Is there a gap in a qubit chain with the moves 001 ↔ 010 and 101 ↔ 110?

Each site of an infinite chain has the states |0⟩, |1⟩, and H = Σhᵢ, where hᵢ acts on 3 consecutive sites as P₁ + P₂ + P₃, with orthogonal projectors on
P₁: |001⟩ − 2|010⟩
P₂: |101⟩ − 2|110⟩
P₃: the span of |011⟩, |100⟩, |111⟩
Bound Δ, the infimum of the positive spectrum over all finite defects and domain walls between zero-energy states.

All bounds are rounded outwards (lower ones down, upper ones up). The percentage width comes from the printed bounds, as does the percentage after “at least”, which is rounded down.

The moves conserve the count N(1). Up to period 3, the repeating pattern on which no term acts is 0.

Upper bounds. H maps a finite defect in such patterns only to other shapes and positions of it, and any positive level among these is at least Δ (z is the Bloch phase per step, tried at ±1). A search of hundreds of defects for low levels gave this example:
- …000 1 000… only hops, in steps of 1. On it 5H = 10 − 2z − 2z⁻¹. At z = 1 this is 6/5.

On 4 sites, h₁+h₂ splits the strings on which it acts into connected classes:
0001 0010 0100: [[1,−2,0], [−2,5,−2], [0,−2,9]]/5, characteristic polynomial (x − 1)(25x² − 50x + 1), eigenvalues (5 − 2√6)/5, 1, (5 + 2√6)/5
0011 0101 0110 (and 2 more with this spectrum): [[6,−2,0], [−2,5,−2], [0,−2,9]]/5, eigenvalues 3/5, 7/5, 2
0111 (and 1 more with this spectrum): 2
1000: 1

On 5 sites, h₁+h₂+h₃ has these lowest classes:
00001 00010 00100 01000: [[1,−2,0,0], [−2,5,−2,0], [0,−2,10,−2], [0,0,−2,9]]/5, characteristic polynomial (x − 1)(25x³ − 100x² + 97x − 2), eigenvalues 0.0211, 1, 1.59, 2.39
00011 00101 00110 01001 01010 01100: [[6,−2,0,0,0,0], [−2,6,−2,−2,0,0], [0,−2,10,0,−2,0], [0,−2,0,10,−2,0], [0,0,−2,−2,9,−2], [0,0,0,0,−2,14]]/5, characteristic polynomial (x − 2)(625x⁵ − 5625x⁴ + 19100x³ − 30300x² + 22224x − 5920), eigenvalues 0.626, 1.24, 1.62, 2, …
10000: 1
10001 10010 10100 11000: [[6,−2,0,0], [−2,10,−2,0], [0,−2,10,−2], [0,0,−2,9]]/5, characteristic polynomial (x − 1)(x − 2)(25x² − 100x + 92), eigenvalues 1, (10 − 2√2)/5, 2, (10 + 2√2)/5
10011 10101 10110 11001 11010 11100: [[11,−2,0,0,0,0], [−2,6,−2,−2,0,0], [0,−2,10,0,−2,0], [0,−2,0,10,−2,0], [0,0,−2,−2,9,−2], [0,0,0,0,−2,14]]/5, characteristic polynomial (x − 2)(x − 3)(25x² − 75x + 42)(25x² − 100x + 92), eigenvalues (15 − √57)/10, (10 − 2√2)/5, 2, (15 + √57)/10, …

A short certificate, checked exactly, is M = 0.85{h₁,h₂} + 0.15{h₂,h₃} + {h₁,h₃} + ΣᵢΣ_P aᵢ(P) Pᵢ ≥ 0, where h = ΣP:
projector | a₁, a₂, a₃ | 1 − Σa
P₁ | −0.8, 0.75, 0.02 | 1.03
P₂ | −0.8, 0, 0.77 | 1.03
P₃ | 0.04, −0.15, 0.08 | 1.03
The anticommutators have total weight 1 at each distance up to 2, as in H², and farther terms commute and have products ≥ 0. So the translates of M add up to at most H² − 1.03H, and Δ ≥ 1.03.

Lower bounds. Let εₘ be the least nonzero level of m consecutive terms with open ends. Terms more than 2 apart commute, so their products are ≥ 0, and ‖h‖ ≤ 1. Squaring the block and adding its translates, as Knabe did, then gives Δ ≥ (mεₘ − 2²)/(m − 2), which no length below makes positive. More flexibly, a semidefinite program makes Σᵢⱼhᵢhⱼ/(m − |i − j|) − γΣhᵢ/m + Y⊗1 − 1⊗Y ≥ 0 on the block, where Y acts on the excited states of m − 1 terms, within each class of strings that they connect. Over all translates Y cancels and only distant products are missing, so H² ≥ γH and Δ ≥ γ.
m | largest matrix | εₘ ≥ | in the class of | unknowns in Y | γ | seconds
3 | 6 | 0.0210 | 00001 | 27 | 1.19999 | 0.06
4 | 10 | 0.0211 | 000001 | – | not run | <0.01
5 | 20 | 0.0211 | 0000001 | – | not run | 0.01
6 | 35 | 0.0211 | 00000001 | – | not run | 0.02
7 | 70 | 0.0211 | 000000001 | – | not run | 0.03
8 | 126 | 0.0211 | 0000000001 | – | not run | 0.09
9 | 252 | 0.0211 | 00000000001 | – | not run | 0.4

What mattered at m = 3. Each version of that inequality is limited by a worst block state (uncertified), whose products at distance 0, 1, … add up to about the best γ, in units of its energy. With Y = 0 it has 1, 57, 42% of its energy on successive terms, whereas Y forces equal shares.
version | % of its energy in the leading parts of h | products by distance | γ
Y = 0 | P₁: 64, P₃: 36 | 1.000, −1.504, 0.124 | none
full | P₃: 83, P₁: 17 | 1.000, 0.533, −0.333 | 1.19999

So 1.19999 ≤ Δ ≤ 6/5, a width of under 0.001% of the upper bound. The level ε₉ ≤ 0.0212, with ≈0, ≈0, ≈0, ≈0, ≈0, <1, 2, 54, 44% of its energy on successive terms, lies at least 98% below Δ: the ends put it inside the bulk gap.